Bounding an observable with 2-RDM conditions: 5 electrons in 5 orbitals of the radical [CH]=NO with its C–N bond stretched to 2.15 Å

The radical CH₂NO (SMILES [CH]=NO), with its C–N bond stretched from 1.23 to 2.15 Å. It lies in the xy plane. Bond lengths in Å: N–O 1.38. We keep 5 electrons in 5 localized ROHF/cc-pVDZ orbitals of the doublet, and freeze the other 18. Filled in the mean field: 1 = σ(N–O), 2 = pz(N). Half filled: 3 = p(C). Empty: 4 = p(N), 5 = σ*(N–O).

H = Σ h_pq E_pq + ½ Σ (pq|rs)(E_pq E_rs − δ_qr E_ps), where E_pq = a_p†a_q + b_p†b_q, and a and b annihilate up and down electrons. Our bounds are for this finite model, defined by these rounded integrals, with h_pq = h_qp, (pq|rs) = (qp|rs) = (rs|pq) and all others zero. All energies are in millihartree.
h11 = −2947, h22 = −2347, h33 = −1360, h44 = −2268, h55 = −2047, h13 = 29, h14 = 2, h15 = −233, h34 = 254, h35 = −50, h45 = −28
(11|11) = 801, (11|22) = 510, (11|33) = 217, (11|44) = 511, (11|55) = 716, (22|22) = 671, (22|33) = 263, (22|44) = 596, (22|55) = 556, (33|33) = 539, (33|44) = 307, (33|55) = 233, (44|44) = 660, (44|55) = 560, (55|55) = 714
(12|12) = 25, (13|13) = 4, (14|14) = 21, (15|15) = 202, (23|23) = 4, (24|24) = 32, (25|25) = 30, (34|34) = 40, (35|35) = 6, (45|45) = 33
(11|13) = −31, (11|14) = −8, (11|15) = −49, (11|34) = −63, (11|35) = 29, (11|45) = 14, (22|13) = −7, (22|14) = 2, (22|15) = 138, (22|34) = −68, (22|35) = 4, (33|13) = 18, (33|14) = 7, (33|15) = 30, (33|34) = 69, (33|35) = −23, (33|45) = −7, (44|13) = −6, (44|14) = 7, (44|15) = 129, (44|34) = −66, (44|35) = 1, (44|45) = 3, (55|13) = −25, (55|14) = −6, (55|15) = 8, (55|34) = −69, (55|35) = 22, (55|45) = 8
(12|23) = 3, (12|24) = 3, (12|25) = 25, (13|14) = −2, (13|15) = 13, (13|34) = 6, (13|35) = −2, (13|45) = −5, (14|15) = 8, (14|34) = 4, (14|35) = −5, (14|45) = 22, (15|34) = −18, (15|35) = −14, (15|45) = −6, (23|24) = −6, (23|25) = 3, (24|25) = 3, (34|35) = −7, (35|45) = −4

We want two-sided bounds on A = E41, the one-electron density matrix element between σ(N–O) and p(N), in the lowest doublet. Which conditions matter for it? The variational 2-RDM (two-electron reduced density matrix) lower bound, or bootstrap, is a semidefinite program. Its unknowns are the one- and two-body moments (expectation values), and it minimizes ⟨H⟩ under conditions that the true state meets. The moments that it finds, the minimizer, need not be those of any state. They can be taken real, and averaged over spin rotations and the changes of orbitals' signs that leave H unchanged. For an open shell, averaging over rotations makes the program smaller but the bound weaker. We start with the sum rules ⟨N⟩ = 5, ⟨E_pq N⟩ = 5⟨E_pq⟩ and ⟨S²⟩ = ¾, and with ⟨O†O⟩ ≥ 0 for every O that removes two electrons (the P condition), adds two (Q) or moves one (G). To bound A, we minimize ⟨A⟩ or ⟨−A⟩ instead, with the ceiling ⟨H⟩ ≤ −7601.28, which is just above the energy of CI in the configurations 21110, 21200, 01112, 11111, 21020, 01202, 11201, 11021, 01211, 11210, 11012 and 11120. We build several such CI states with the help of the exact eigenvector, and pick one with a small error. At each step we try further conditions, going on to larger ones, up to a limit, if none gains much. We shortlist them by their results, and from that list keep the cheapest that narrows the range at least half as much as the best. Tables also give the gain in the energy bound.

For orbital 1, say, α1 = a1†a1, β1 = b1†b1, α1′ = 1 − α1, n1 = E11, m1 = 2 − n1, q1 = n1 − 1, S1 is its spin, and z1, s1 and d1 project on zero, single and double occupation. A configuration lists the number of electrons in each orbital. We compare with a trial state, here the lowest doublet eigenvector, at −7601.596. Its main configurations, with their weights rounded down, are 21110 74.7%, 21200 23.3%, 01112 0.84%, 11111 0.38%, 21020 0.27%, 01202 0.26%. Numbers are computed in floating point unless they are called proved. Proved bounds are rounded outwards. Unproved energies and gains can be off by 1 in their last digit, as we round them so that they add up. Working uses the printed numbers, an expectation value given without working uses the unrounded moments, and a 0 may be a small number rounded.

The trial state has ⟨A⟩ = 0.0052. Adding λA to H, made Hermitian, would change its energy by λ⟨A⟩ − ½χλ² to second order, with χ = 0.85 per hartree. So actual states with a small extra energy g can shift ⟨A⟩ by about √(2χg). P, Q and G bound the energy by −7609.628, which is g = 8.348 below the ceiling, and that suggests a range of ±0.1191. Diagonalizing H + λA for all λ shows that actual doublet states within that g shift it by −0.1187 and +0.1185 at most.

Step 1. The range is −0.1123 to 0.1261, a width of 0.2384. We always look at the end that is further from the trial state's value. Here that is the upper end, the minimizer of ⟨−A⟩. We show a few of the moments, rounded, in units of 10⁻⁴. We mostly pick ones that differ a lot from the trial state's, or that A or a test below depends on.
moment | meaning | trial state | minimizer
S1·S3 | spin correlation of σ(N–O) and p(C) | −7 | −124
S2·S3 | spin correlation of pz(N) and p(C) | −2690 | −2121
S2·S5 | spin correlation of pz(N) and σ*(N–O) | −3 | 38
S3·S4 | spin correlation of p(C) and p(N) | −4700 | −5038
E41 | an electron from σ(N–O) to p(N) | 52 | 1261
E43 | an electron from p(C) to p(N) | −4983 | −5287
E41n4 | an electron from σ(N–O) to p(N), times electrons in p(N) | 8 | 693
Against the trial state, the minimizer changes the terms of H that move no electrons by +19.15. Among the others, it saves most on moving an electron from p(C) to p(N) (−8.35), then an electron from σ(N–O) to σ*(N–O) (−5.52).

In the first two steps we search separately for broken equations ⟨[H, E_pq]⟩ = 0, and may reserve a numbered test for one of them, even if other kinds of test promise more. To find the other numbered tests, we scan thousands of simple inequalities at the minimizer, and pick a few that it breaks, favouring short ones with a large estimated gain.

(1) An eigenstate's energy doesn't change to first order when p(N) is rotated into σ(N–O), so ⟨[H, E14]⟩ = 0. We write out the commutator's largest terms, with the moments as plain numbers, and add the others last.
⟨[H, E14]⟩ = ⟨−607 E41 − 36 E31E43 − 107 E41n4 − 119 E31 − 8.5 n4 − 12 S3·S4 − 9 E43 + …⟩ = −607(0.1261) − 36(−0.2326) − 107(0.0693) − 119(0.0585) − 8.5(0.7483) − 12(−0.5038) − 9(−0.5287) + (−7.21) ≈ −85.31, which is impossible.

(2) W = 3 S3·S4 − 5 S2·S4 vanishes unless p(N) has an unpaired electron. If only orbital 3 has one too, W ≥ −9/4, and if only 2 has, W ≥ −5/4. If both have, W is −½ in the quartet and −3 or 4 in the doublets. So W ≥ −3 s4.
⟨3 s4 + 3 S3·S4 − 5 S2·S4⟩ = 3(7239) + 3(−5038) − 5(1811) = −2452, which is impossible. The trial state gives 111.

(3) The spin of pz(N) can couple to σ*(N–O) only while that holds one electron, and S2·S5 is −¾ in a singlet and ¼ in a triplet. So S2·S5 ≤ ¼ s5.
⟨¼ s5 − S2·S5⟩ = ¼(23) − 38 ≈ −32, which is impossible. The trial state gives 17.

Erdahl's T1 condition is ⟨O†O + OO†⟩ ≥ 0 for any sum O of products of three annihilators. The three-body terms cancel. T2 is like T1, but for products of a creator followed by two annihilators. Three sets in braces give the orbitals for each of O's three factors. Doublet or quartet limits O to that spin. We can ask that a few orbitals have a positive reduced density matrix, with only the electron numbers and spins that the other orbitals can complete. Its higher moments are new unknowns, shared with any other condition on those orbitals. A triangle inequality says that the probabilities of an occupation pattern on three spin orbitals and of its opposite have a nonnegative sum. The Brillouin conditions are ⟨[H, E_pq]⟩ = 0, which holds in any eigenstate. The stability condition is ⟨[O†, [H, O]]⟩ ≥ 0 for every combination O of the E_pq, which keeps N and S and so can't lower the energy.
A condition's cost is its number of Lagrange multipliers: one for an equation or inequality, and r(r + 1)/2 for each spin block with r rows, which makes 1000 for P, Q and G.
To search for good orbitals for a type of condition, we estimate the gains of many choices for the end that we look at, solve with up to three of the most promising, and list the best for that end. Other candidates may just take the orbitals of a numbered test. In all we solve with 15 conditions, and list 10. From a long list like this one we also drop some at random, but never the best of all for that end.
condition | cost | energy gain | least ⟨A⟩ | greatest ⟨A⟩ | width
(1) alone | 1 | 0.000 | −0.0339 | 0.0461 | 0.0800
(2) alone | 1 | 1.978 | −0.0980 | 0.1129 | 0.2109
Brillouin conditions | 10 | 0.000 | −0.0201 | 0.0339 | 0.0540
(3) for every choice of orbitals | 20 | 0.174 | −0.1110 | 0.1252 | 0.2362
T1 on {2}{1,3,4}{1,3,4} | 51 | 2.669 | −0.0912 | 0.1055 | 0.1967
(2) for every choice of orbitals | 60 | 2.127 | −0.0970 | 0.1115 | 0.2085
quartet T2 on {1,3,4,5}†{1,5}{3,5} | 78 | 1.088 | −0.1059 | 0.1178 | 0.2237
density matrix of {2,3,4} | 103 | 2.568 | −0.0925 | 0.1074 | 0.1999
all triangle inequalities | 240 | 0.245 | −0.1114 | 0.1242 | 0.2356
stability condition | 325 | 0.000 | −0.1121 | 0.1261 | 0.2382
The Brillouin conditions close 0% of the energy gap, but 77% of the range. We keep (1) alone.

Step 2. We look at the upper end, the minimizer of ⟨−A⟩.
moment | meaning | trial state | minimizer
z1 | σ(N–O) empty | 113 | 174
S2·S3 | spin correlation of pz(N) and p(C) | −2690 | −2070
E41 | an electron from σ(N–O) to p(N) | 52 | 461
E51 | an electron from σ(N–O) to σ*(N–O) | 273 | 220
E54 | an electron from p(N) to σ*(N–O) | 57 | −506

(4) An eigenstate's energy doesn't change to first order when p(N) is rotated into σ*(N–O), so ⟨[H, E54]⟩ = 0.
⟨[H, E54]⟩ = ⟨336 E54 − 24 E43 + 181 E41E51 − 13 n4 + 14 S3·S4 + 173 E41n4 − 114 E41 + …⟩ = 336(−0.0506) − 24(−0.5433) + 181(−0.0618) − 13(0.738) + 14(−0.5075) + 173(0.0331) − 114(0.0461) + (−4.42) ≈ −35.8, which is impossible.

(5) W = 2 S1·S3 + S1·S4 vanishes unless σ(N–O) has an unpaired electron. If only orbital 3 has one too, W ≥ −3/2, and if only 4 has, W ≥ −¾. If both have, W is ¾ in the quartet and −¾ ± ½√3 in the doublets. So, rounding down, W ≥ −(13/8) s1.
⟨(13/8) s1 + 2 S1·S3 + S1·S4⟩ = (13/8)(59) + 2(−85) + (−50) ≈ −124, which is impossible. The trial state gives 65.

Braces limit O to some orbitals.
We solve with 13 conditions, and list 9.
condition | cost | energy gain | least ⟨A⟩ | greatest ⟨A⟩ | width
(4) alone | 1 | 0.000 | −0.0238 | 0.0365 | 0.0603
Brillouin conditions | 10 | 0.000 | −0.0201 | 0.0339 | 0.0540
(5) for every choice of orbitals | 60 | 0.557 | −0.0324 | 0.0452 | 0.0776
T1 on {2}{3,4}{1,3,4,5} | 93 | 2.749 | −0.0270 | 0.0393 | 0.0663
density matrix of {1,3,4} | 103 | 0.474 | −0.0317 | 0.0429 | 0.0746
quartet T2 on {1,3,5}†{1,4,5}{3,4,5} | 171 | 1.277 | −0.0294 | 0.0406 | 0.0700
quartet T2 on {1,3,4,5} | 300 | 1.958 | −0.0275 | 0.0391 | 0.0666
density matrices of {1,3,5}, {1,4,5} and {2,3,4} | 309 | 5.077 | −0.0192 | 0.0302 | 0.0494
stability condition | 325 | 0.000 | −0.0332 | 0.0461 | 0.0793
We keep (4) alone.

Step 3. We look at the upper end, the minimizer of ⟨−A⟩.
moment | meaning | trial state | minimizer
s2 | pz(N) singly occupied | 10000 | 9825
z1 | σ(N–O) empty | 113 | 174
S2·S3 | spin correlation of pz(N) and p(C) | −2690 | −2058
E41 | an electron from σ(N–O) to p(N) | 52 | 365
E51 | an electron from σ(N–O) to σ*(N–O) | 273 | 257

(6) The spin of σ(N–O) can't pair fully with p(C) and p(N) at once. They have spin j ≤ 1, and its product with a spin ½ is at least −(j + 1)/2. So S1·(S3 + S4) ≥ −s1.
⟨s1 + S1·S3 + S1·S4⟩ = 53 + (−89) + (−43) = −79, which is impossible. The trial state gives 36.

(7) An odd number of electrons in p(C) leaves a net spin. With Y = q3 and T = 2 S1 + S3, Y + 2Tz is odd, so its square is at least 1, and averaging over rotations gives 3Y² + 4T² ≥ 3.
⟨Y²⟩ = ⟨1 − s3⟩ = 10000 − 7477 = 2523
⟨T²⟩ = ⟨3 s1 + ¾ s3 + 4 S1·S3⟩ = 3(53) + ¾(7477) + 4(−89) ≈ 5411
⟨3Y² + 4T² − 3⟩ = 3(2523) + 4(5411) − 30000 = −787, which is impossible. The trial state gives 577.

T2′ extends T2 by letting each of its two squares add its own single annihilators, on any of the same orbitals, to O.
We solve with 15 conditions, and list 9.
condition | cost | energy gain | least ⟨A⟩ | greatest ⟨A⟩ | width
(6) alone | 1 | 0.000 | −0.0238 | 0.0360 | 0.0598
(7) alone | 1 | 0.001 | −0.0238 | 0.0360 | 0.0598
Brillouin conditions | 10 | 0.000 | −0.0201 | 0.0339 | 0.0540
(6) for every choice of orbitals | 30 | 0.056 | −0.0237 | 0.0359 | 0.0596
T2′ on {1,3} | 81 | 0.002 | −0.0237 | 0.0360 | 0.0597
T1 on {3,4}{1,3,4}{2,3,4,5} | 281 | 4.486 | −0.0156 | 0.0255 | 0.0411
quartet T2 on {1,3,4,5} | 300 | 1.958 | −0.0186 | 0.0307 | 0.0493
doublet T2 on {1,3,4}†{2}{1,3,4,5} | 300 | 2.745 | −0.0186 | 0.0314 | 0.0500
stability condition | 325 | 0.000 | −0.0235 | 0.0365 | 0.0600
The Brillouin conditions close 0% of the energy gap, and 10% of the range. We keep T1 on {3,4}{1,3,4}{2,3,4,5}.

Step 4. We look at the lower end, the minimizer of ⟨A⟩.
moment | meaning | trial state | minimizer
d5 | σ*(N–O) doubly occupied | 113 | 164
s3 | p(C) singly occupied | 7596 | 7691
S2·S3 | spin correlation of pz(N) and p(C) | −2690 | −3017
E41 | an electron from σ(N–O) to p(N) | 52 | −156
E51 | an electron from σ(N–O) to σ*(N–O) | 273 | 279

(8) This tests the amplitude for moving two electrons from σ(N–O) and p(N) to p(C) and σ*(N–O) with the T1 operators u = a1a4b5, v = a3b3a4 and w = a3a5b5, writing (u,v) for ⟨u†v + vu†⟩.
(u,u) = ⟨α1α4β5 + α1′α4′β5′⟩ = ⟨½ m1 − ¼ m1n4 − ¼ m1n5 + ¼ n4n5 + ⅓ S1·S4 − ⅓ S1·S5 − ⅓ S4·S5⟩ = ½(341) − ¼(278) − ¼(628) + ¼(246) + ⅓(−7) − ⅓(−4) − ⅓(−4) ≈ 5.8
(v,v) = ⟨α3β3α4 + α3′β3′α4′⟩ = ⟨½ − ½ q3 − ½ s3 + ½ q3n4⟩ = 5000 − ½(2180) − ½(7691) + ½(−119) = 5
(w,w) = ⟨α3α5β5 + α3′α5′β5′⟩ = ⟨½ − ½ q3 − ½ n5 + d5 + ½ q3n5⟩ = 5000 − ½(2180) − ½(335) + 164 + ½(64) = 3938.5
(u,v) = ⟨−a1†b5†b3a3⟩ = ⟨−½ E13E53⟩ = −½(3) = −1.5
(u,w) = ⟨a3†a5†a4a1⟩ = ⟨⅙ E31E54 − ⅙ E51E34⟩ = ⅙(635) − ⅙(−818) ≈ 242
(v,w) = ⟨−a5†b5†b3a4⟩ = ⟨−½ E53E54⟩ = −½(498) = −249
For O = 12u − 11v − w, (O,O) = 144(5.8) + 121(5) + 3938.5 − 264(−1.5) − 24(242) + 22(−249) ≈ −5511, which is impossible. The trial state gives 2021.

(9) This tests the amplitude for moving an electron from σ(N–O) to σ*(N–O) with the T2 operators u = b5†a1a5, v = b2†a2a5 and w = b4†a4a5.
(u,u) = ⟨α1α5β5′ + α1′α5′β5⟩ = ⟨½ n5 − d5 + ⅔ S1·S5⟩ = ½(335) − 164 + ⅔(−4) ≈ 0.8
(v,v) = ⟨α2β2′α5 + α2′β2α5′⟩ = ⟨½ s2 + ⅔ S2·S5⟩ = ½(9957) + ⅔(17) ≈ 4990
(w,w) = ⟨α4β4′α5 + α4′β4α5′⟩ = ⟨½ n4 − d4 + ⅔ S4·S5⟩ = ½(7813) − 75 + ⅔(−4) ≈ 3829
(u,v) = ⟨−a2†b5†b2a1⟩ = ⟨−⅙ E51 − ⅙ E51q2 − ⅓ E21E52⟩ = −⅙(279) − ⅙(−8) − ⅓(−1066) ≈ 310
(u,w) = ⟨−a4†b5†b4a1⟩ = ⟨−⅙ E51n4 − ⅓ E41E54⟩ = −⅙(−21) − ⅓(−717) = 242.5
(v,w) = ⟨−a2†b4†b2a4⟩ = ⟨⅔ S2·S4⟩ = ⅔(1805) ≈ 1203
For O = 20u − v − w, (O,O) = 400(0.8) + 4990 + 3829 − 40(310) − 40(242.5) + 2(1203) = −10555, which is impossible. The trial state gives 5609.

We solve with 15 conditions, and list 9.
condition | cost | energy gain | least ⟨A⟩ | greatest ⟨A⟩ | width
(9) with any coefficients | 6 | 0.464 | −0.0144 | 0.0251 | 0.0395
Brillouin conditions | 10 | 0.002 | −0.0131 | 0.0238 | 0.0369
quartet T2 on {1,4,5} | 45 | 0.275 | −0.0142 | 0.0251 | 0.0393
quartet T1 | 55 | 0.072 | −0.0154 | 0.0254 | 0.0408
T1 on {1,3}{3,5}{4,5} | 88 | 0.581 | −0.0128 | 0.0245 | 0.0373
T2 on {1,3,5}†{2}{1,4,5} | 216 | 1.183 | −0.0113 | 0.0224 | 0.0337
T2 on {2,4,5}†{5}{1,2,4} | 216 | 0.476 | −0.0143 | 0.0251 | 0.0394
T1 on {1,3,4,5} | 220 | 1.455 | −0.0102 | 0.0213 | 0.0315
all triangle inequalities | 240 | 0.068 | −0.0156 | 0.0255 | 0.0411
We keep T2 on {1,3,5}†{2}{1,4,5}.

Step 5. We look at the upper end, the minimizer of ⟨−A⟩.
moment | meaning | trial state | minimizer
s2 | pz(N) singly occupied | 10000 | 9930
m1n5 | holes in σ(N–O) times electrons in σ*(N–O) | 506 | 587
S2·S3 | spin correlation of pz(N) and p(C) | −2690 | −2455
E41 | an electron from σ(N–O) to p(N) | 52 | 224
E51 | an electron from σ(N–O) to σ*(N–O) | 273 | 265

(10) This tests the amplitude for moving a pair from pz(N) to σ*(N–O) with the T1 operators u = a1a5b5, v = a1a2b2 and w = a2b2a4.
(u,u) = ⟨α1α5β5 + α1′α5′β5′⟩ = ⟨½ m1 + d5 − ½ m1n5⟩ = ½(324) + 138 − ½(587) = 6.5
(v,v) = ⟨α1α2β2 + α1′α2′β2′⟩ = ⟨½ + ½ q2 − ½ s2 − ½ m1q2⟩ = 5000 + ½(64) − ½(9930) − ½(59) = 37.5
(w,w) = ⟨α2β2α4 + α2′β2′α4′⟩ = ⟨½ − ½ q2 − ½ s2 + ½ q2n4⟩ = 5000 − ½(64) − ½(9930) + ½(2) = 4
(u,v) = ⟨a5†b5†b2a2⟩ = ⟨½ E52²⟩ = ½(−65) = −32.5
(u,w) = 0
(v,w) = ⟨−a4†a1 + a4†a1α2 + a4†a1β2⟩ = ⟨½ E41q2⟩ = ½(18) = 9
For O = 2u + v − w, (O,O) = 4(6.5) + 37.5 + 4 + 4(−32.5) − 4(0) − 2(9) = −80.5, which is impossible. The trial state gives 7.2.

condition | cost | energy gain | least ⟨A⟩ | greatest ⟨A⟩ | width
Brillouin conditions | 10 | 0.001 | −0.0092 | 0.0208 | 0.0300
T1 on {1,4}{2,5}{2,5} | 39 | 0.017 | −0.0113 | 0.0222 | 0.0335
stability condition | 325 | 0.000 | −0.0113 | 0.0224 | 0.0337
quartet T2 on {1,3,4,5}†{1,3,4,5}{2,3,4,5} | 820 | 0.423 | −0.0092 | 0.0205 | 0.0297
all of T1 | 875 | 1.469 | −0.0058 | 0.0164 | 0.0222
We keep all of T1.

For comparison, we add whole conditions to P, Q and G in place of ours.
condition | cost | energy gap | width | width with the Brillouin conditions too
all of T1 | 875 | 0.894 | 0.0908 | 0.0199
all of T2′ | 10455 | 0.078 | 0.0518 | 0.0107

For the member of the multiplet with Sz = S, which S₊ annihilates, instead of the average over rotations, P, Q and G alone would cost 2795 and leave an energy gap of 2.727.

For the conditions that we kept, the Lagrange multipliers write A and −A as constants plus terms with nonnegative expectation values (sum-of-squares certificates, too long to print). Rounding them and the trial state, checking in exact arithmetic and rounding the result outwards proves −0.0058 ≤ ⟨A⟩ ≤ 0.0165.